Exactly solvable pieces for the SU(4) Heisenberg model on a modulated body-centred cubic lattice, J = (1, 1/2)

SU(4) spins, each with four colours, sit on an infinite body-centred cubic lattice with a periodic pattern of couplings. Its 3D cell has four sites (A1 to A4), and A2(1,0,0) is A2 shifted by (1,0,0) cells. Each cell's 16 bonds form two symmetry classes:
class 1, J₁ = 1: A1–A2, A1–A2(1,0,0), A1–A4, A1–A4(−1,0,0), A2–A3, A2–A3(−1,0,0), A3–A4, A3–A4(−1,0,0) (making one-dimensional strands)
class 2, J₂ = 1/2: A1–A2(0,0,1), A1–A2(1,0,1), A1–A4(0,1,0), A1–A4(−1,1,0), A2–A3(0,1,0), A2–A3(−1,1,0), A3–A4(0,0,−1), A3–A4(−1,0,−1) (making one-dimensional strands)
H = Σ J Pᵢⱼ counts each bond once, and Pᵢⱼ swaps two sites' colours. Bound the ground-state energy per site, e.

Let pₖ be the mean of ⟨P⟩ over class k. The classes have 2 and 2 bonds per site, so e = 2p₁ + p₂. An operator inequality on a small piece, averaged over its symmetry copies, constrains p₁ and p₂ in any state. Minimizing e under such constraints gives a lower bound. A piece's sites are numbered as listed. The sum C of all swaps within a set equals Σ (column − row) over the boxes of its Young diagram, which has at most four rows, and subsets' diagrams combine by the Littlewood–Richardson rule. Diagrams are given by row lengths, in the order of the C terms.

Single bonds allow −1 ≤ p₁, p₂ ≤ 1, so e ≥ −3, with the optimum p = (−1, −1).

Stars.
(a) On the four-arm star {A1, A2, A4, A2(1,0,0), A4(−1,0,0)}, P₁₂+P₁₃+P₁₄+P₁₅ = C(1…5) − C(2…5) has minimum −3, at [2,1³] [2,1,1] (C = −5, −2), and next −2, for example at [2,2,1] [2,2] (C = −2, 0). Its four bonds of class 1 give 4p₁ ≥ −3, which the last optimum's −4 violates.
(b) On the eight-arm star {A1, A2, A4, A2(1,0,0), A2(0,0,1), A4(−1,0,0), A4(0,1,0), A2(1,0,1), A4(−1,1,0)}, P₁₂+P₁₃+P₁₄+P₁₅+P₁₆+P₁₇+P₁₈+P₁₉ = C(1…9) − C(2…9) has minimum −3, at [3,3,2,1] [3,3,2] (C = −3, 0), [4,2,2,1] [4,2,2] (C = −1, 2), [4,3,1,1] [4,3,1] (C = 1, 4) and others, and next −2. Its bonds 1–2, 1–3, 1–4, 1–6 (class 1) and 1–5, 1–7, 1–8, 1–9 (class 2) give 4p₁ + 4p₂ ≥ −3, which the last optimum's −8 violates.
By (a) and (b), e = (1/4)(4p₁) + (1/4)(4p₁ + 4p₂) ≥ −3/4 − 3/4 = −3/2, now at p = (−3/4, 0).

Complete multipartite pieces.
(c) On the complete bipartite graph of 2 + 4 sites {A1, A3, A2, A4, A2(1,0,0), A4(−1,0,0)}, P₁₃+P₁₄+P₁₅+P₁₆+P₂₃+P₂₄+P₂₅+P₂₆ = C(1…6) − C(3…6) − C(1,2) has minimum −4, at [2,2,1,1] [2,2] [1,1] (C = −5, 0, −1), [3,1³] [3,1] [1,1] (C = −3, 2, −1), [2,2,1,1] [2,1,1] [2] (C = −5, −2, 1) and others, and next −3. Its eight bonds of class 1 give 8p₁ ≥ −4, which the last optimum's −6 violates.
By (b) and (c), e = (1/4)(4p₁ + 4p₂) + (1/8)(8p₁) ≥ −3/4 − 1/2 = −5/4, now at p = (−1/2, −1/4).

Trial states give upper bounds.
A group of n sites, antisymmetrized in n colours, has P = −1 inside. Between groups of n and m sites with s colours in common, ⟨P⟩ = s/(nm).
Colour {A1, A2} with 1,2, {A3, A4} with 3,4, {A1(0,0,1), A2(0,0,1)} with 3,4 and {A3(0,0,1), A4(0,0,1)} with 1,2, and repeat by (1,0,0), (0,1,0) and (0,0,2). Then p₁ = (4 × (−1) + 8 × 0 + 4 × 1/2)/16 = −1/8 and p₂ = 0, so e ≤ −1/4 = −0.25.
Colour {A1, A2, A3, A4} with 1,2,3,4, and repeat in every cell. Then p₁ = (4 × (−1) + 4 × 1/4)/8 = −3/8 and p₂ = 1/4, so e ≤ −1/2 = −0.5.
Random colours have e = 3/4, and the second state gains 5/4 on that.

Each row keeps the pieces above it, except in the last column. Gaps run from the exact fractions above to the −1/2 of the second state, relative to that gain.
pieces added | inequalities kept for these pieces (the strongest for each left side) | e ≥ | gap | e ≥ from these and single bonds
single bonds | 4 | −3.0000 | 200% | −3.0000
stars | 7 | −1.5000 | 80% | −1.5000
complete multipartite pieces | 5 | −1.2500 | 60% | −1.5000
The last column also rests on:
  8p₂ ≥ −4, from equal weights on the complete bipartite graph of 2 + 4 sites {A1, A3(0,1,1), A2(0,0,1), A4(0,1,0), A2(1,0,1), A4(−1,1,0)}
  for complete multipartite pieces, e = (1/4)(8p₁) + (1/8)(8p₂) ≥ −1 − 1/2 = −3/2
Of the inequalities kept in all rows together, eight aren't printed above, as no bound in the table needs them.

So −1.2500 ≤ e ≤ −0.5000. The second state leaves slack 5/2 in (b) and 1 in (c). Multiplied by 1/4 and 1/8, that is 83% and 17% of the gap of 3/4. With e ≤ −1/2, single bonds and the lettered inequalities force −0.500 ≤ p₁ ≤ 0.250; p₂ ≤ 0.500.

Varying J₂ alone also uses:
  8p₂ ≥ −4, as above
The bound is then a broken line:
J₂ | optimal p | e ≥
0 to 1 | (−1/2, −1/4) | −1 − (1/2)J₂
1 to 2 | (−1/4, −1/2) | −1/2 − J₂